Smearing bounds for a quantum plasma of two species

Point charges Z fill space on a rigid background of charge density −3/(4πr_s³), with Coulomb forces, in Hartree units. We bound the ground-state energy per particle, ε, at r_s = 0.03, 0.2, 2 and 5.

Species | Fixed share | Z | Mass | Statistics
A | 0.8 | 3 | 1 | Fermi, one flavour
B | 0.2 | 4 | 8 | Bose

Bounds are rounded outwards (lower ones down, upper ones up) unless marked "about", and each species' trial energy is rounded up. Gaps come from the printed numbers.

Following Lieb and Narnhofer, smear each charge over a radius R, with a share Q(y) of it within yR. By Newton's theorem that lowers the repulsion, and with the self-energies Z²α/R added the electrostatic energy is positive. Here α = (1 + ∫₀¹Q²/y² dy)/2. The background costs ZβR²/(2r_s³) more, with β = ∫₀¹y² dQ. The best R = r_s∛(Zα/β) bounds the potential energy by −cZ^(5/3)/r_s, where c = (3/2)∛(α²β).

(a) The density ∝ (1 + 2y)(1 − y³) has Q = (7/8)y³ + (21/16)y⁴ − (7/16)y⁶ − (3/4)y⁷, so Q²/y² = (49/64)y⁴ + (147/64)y⁵ + (441/256)y⁶ − (49/64)y⁷ − (315/128)y⁸ − (63/32)y⁹ + (49/256)y¹⁰ + (21/32)y¹¹ + (9/16)y¹². Then 2α = 1 + 49/320 + 49/128 + 63/256 − 49/512 − 35/128 − 63/320 + 49/2816 + 7/128 + 9/208 = 487389/366080, and β = 21/40 + 7/8 − 21/64 − 7/12 = 469/960. So ∛(α/β) = 1.109 and c ≤ 0.9007.

(b) The density ∝ y³(1 + 5y³)(1 − y) has Q = (21/10)y⁶ − (9/5)y⁷ + 7y⁹ − (63/10)y¹⁰, so Q²/y² = (441/100)y¹⁰ − (189/25)y¹¹ + (81/25)y¹² + (147/5)y¹³ − (2583/50)y¹⁴ + (567/25)y¹⁵ + 49y¹⁶ − (441/5)y¹⁷ + (3969/100)y¹⁸. Then 2α = 1 + 441/1100 − 63/100 + 81/325 + 21/10 − 861/250 + 567/400 + 49/17 − 49/10 + 3969/1900 = 107614843/92378000, and β = 63/40 − 7/5 + 63/11 − 21/4 = 287/440. So ∛(α/β) = 0.9630 and c ≤ 0.9073.

(c) The density ∝ y²(1 + 5y)(1 − y) has Q = (21/16)y⁵ + (35/8)y⁶ − (75/16)y⁷, so Q²/y² = (441/256)y⁸ + (735/64)y⁹ + (875/128)y¹⁰ − (2625/64)y¹¹ + (5625/256)y¹². Then 2α = 1 + 49/256 + 147/128 + 875/1408 − 875/256 + 5625/3328 = 45157/36608, and β = 15/16 + 105/32 − 175/48 = 55/96. So ∛(α/β) = 1.025 and c ≤ 0.9027.

The uniform ball has α = β = 3/5 and c = 9/10, the best of these. Here ⟨Z^(5/3)⟩ = 0.8 × 6.2403 + 0.2 × 10.079 = 7.0080, which one radius for all would raise to ∛(⟨Z²⟩²⟨Z⟩) = ∛(10.4² × 3.2) = 7.0211. Ideal Fermi seas bound the kinetic energy by (0.8 × 0.69608)/r_s² = 0.55686/r_s². From above, fermions take the best of a Fermi sea and a polarized determinant of Gaussians on a bcc lattice while bosons take a Bogoliubov state or a bcc crystal of Gaussians. The species are either mixed but independent, or apart in neutral domains, and the table has each one's energy per particle.

r_s | 0.03 | 0.2 | 2 | 5
ε ≥, uniform balls of one radius | 408.1 | −17.68 | −3.021 | −1.242
ε ≥, (a) | 408.3 | −17.64 | −3.017 | −1.241
ε ≥, (b) | 406.7 | −17.88 | −3.040 | −1.250
ε ≥, (c) | 407.8 | −17.71 | −3.024 | −1.243
ε ≥, uniform balls with R ∝ ∛Z | 408.4 | −17.62 | −3.015 | −1.240
A mixed | 664.4 (sea) | 1.04 (sea) | −1.744 (crystal) | −0.814 (crystal)
B mixed | −88.6 (crystal) | −22.51 (crystal) | −2.656 (crystal) | −1.090 (crystal)
ε ≤, mixed | 513.8 | −3.67 | −1.926 | −0.869
A apart | 816.9 (sea) | 3.07 (sea) | −1.876 (crystal) | −0.885 (crystal)
B apart | −113.3 (Bogoliubov) | −33.28 (crystal) | −4.139 (crystal) | −1.711 (crystal)
ε ≤, apart | 630.9 | −4.20 | −2.328 | −1.050
best gap/(0.9⟨Z^(5/3)⟩/r_s) | 50% | 43% | 22% | 15%

With each species in its own neutral domain, the kinetic bound becomes about 0.67459/r_s², so ε ≥ 539.3 at r_s = 0.03. That exceeds the upper bound, so there they don't separate in that way.